Effective mass along ∇y from the ground state's density, in a base-centred orthorhombic lattice with space group Cmcm

In the infinite continuum, H = −∇² + (∇²√ρ)/√ρ has ground state √ρ, where

ρ = 1 − 0.35 C₁ + 0.5 C₂
C₁ = cos x cos y
C₂ = cos x sin y sin z

The coordinates are the phases of the reciprocal basis vectors, in which ∇² = ∂x² + 1.5∂y² + 2∂z². For small k along ∇y the lowest band is φ|k|². Bound φ = m/m*, which is also a mean-field condensate's superfluid fraction at this density.

Bounds are rounded outwards (lower ones down, upper ones up). Percentages come from the printed numbers.

For periodic u, the state √ρ exp(iκ(y + u)) has energy κ²J, where J = ⟨ρ|∇(y + u)|²⟩ is a mean over the cell. The best u is exact to order κ², so φ = min J/1.5. Subdividing the cell proves 0.38 ≤ ρ ≤ 1.62, so φ ≥ 0.38. By Cauchy–Schwarz, any conserved current also gives a lower bound. A uniform one gives φ ≥ 1/⟨1/ρ⟩ ≥ 0.93, and straight streamlines (Leggett) the mean of each line's harmonic mean, φ ≥ 0.93. At fixed y, ρ averages to 1, so no u(y) improves on φ ≤ 1.

Any u has a residual r = ∇·ρ∇(y + u), and correcting it would lower J by exactly ⟨r (−∇·ρ∇)⁻¹ r⟩. Replacing ρ there by its extremes puts the minimum between J − R/0.38 and J − R/1.62, where R = ⟨r (−∇²)⁻¹ r⟩. These ten waves are needed, with −∇²f = tf:

wave | t | mean square
f₁ = cos x sin y | 2.5 | 1/4
f₂ = cos x cos y sin z | 4.5 | 1/8
f₃ = sin z | 2 | 1/2
f₄ = cos 2x sin z | 6 | 1/4
f₅ = sin 2y | 6 | 1/2
f₆ = cos 2y sin z | 8 | 1/4
f₇ = cos 2x sin 2y | 10 | 1/4
f₈ = cos 2x cos 2y sin z | 12 | 1/8
f₉ = sin 2y cos 2z | 14 | 1/4
f₁₀ = cos 2x sin 2y cos 2z | 18 | 1/8

∇y·∇C₁ = −1.5 f₁ and ∇y·∇C₂ = 1.5 f₂. So u = 0 has r = 0.525 f₁ + 0.75 f₂ and R = 0.525²×(1/4)/2.5 + 0.75²×(1/8)/4.5 ≈ 0.04319, giving 0.924 ≤ φ ≤ 0.983, which gains nothing from below. Next vary u in f₁ and f₂.

−∇·(C₁∇f₁) = (3/4) f₅ + (5/4) f₇
−∇·(C₂∇f₁) = (1/2) f₄ − (3/4) f₆ − (5/4) f₈
−∇·(C₁∇f₂) = (1/2) f₃ + f₄ + (5/4) f₆ + (7/4) f₈
−∇·(C₂∇f₂) = (3/8) f₅ + (5/8) f₇ − (7/8) f₉ − (9/8) f₁₀

With coefficients c₁ and c₂, J = 1.5 − 0.2625 c₁ − 0.1875 c₂ + 0.625 c₁² + 0.5625 c₂². Near its minimum, u = 0.21 f₁ + 0.17 f₂ has J ≈ 1.45682 and
r = −0.015 f₂ + 0.02975 f₃ + 0.007 f₄ + 0.02325 f₅ + 0.153125 f₆ + 0.03875 f₇ + 0.235375 f₈ + 0.074375 f₉ + 0.095625 f₁₀.
Then R ≈ 0.00178 (its largest parts being 41% from f₆, 32% from f₈ and 12% from f₃), so 0.9680 ≤ φ ≤ 0.9705. The best u has the symmetry of ∇y·∇ρ, and all such waves up to a cutoff give:

symmetrized waves in u | J/1.5 ≤ | φ ≥ | φ ≤ | width/(1 − φ) | time
3 with t ≤ 4.5 | 0.9711 | 0.9683 | 0.9705 | 7.3% | 1 ms
7 with t ≤ 10 | 0.9706 | 0.9691 | 0.9702 | 3.7% | 11 ms
17 with t ≤ 18 | 0.969959 | 0.969864 | 0.969937 | 0.24% | 5 ms
38 with t ≤ 32.5 | 0.9699194 | 0.9699134 | 0.9699180 | 0.015% | 15 ms
85 with t ≤ 58.5 | 0.96991678 | 0.96991658 | 0.96991674 | 0.00053% | 5 ms

So 1.03101633 ≤ m*/m ≤ 1.03101651. Second order in ρ − 1 gives 1 − 0.04319/1.5, which is provably too high, by about 4.3% of 1 − φ. Along ∇x, φ lies in [0.9802, 0.9803], so that direction is lighter. Along ∇z, φ lies in [0.9854, 0.9855], so that direction is lighter.

Changing the modulation gives:

ρ | second order | certified φ
1 − 0.175 C₁ + 0.25 C₂ | 0.9928 | [0.9927, 0.9928]
1 + 0.5 C₂ | 0.9896 | [0.9893, 0.9894]
1 − 0.35 C₁ | 0.9816 | [0.9813, 0.9814]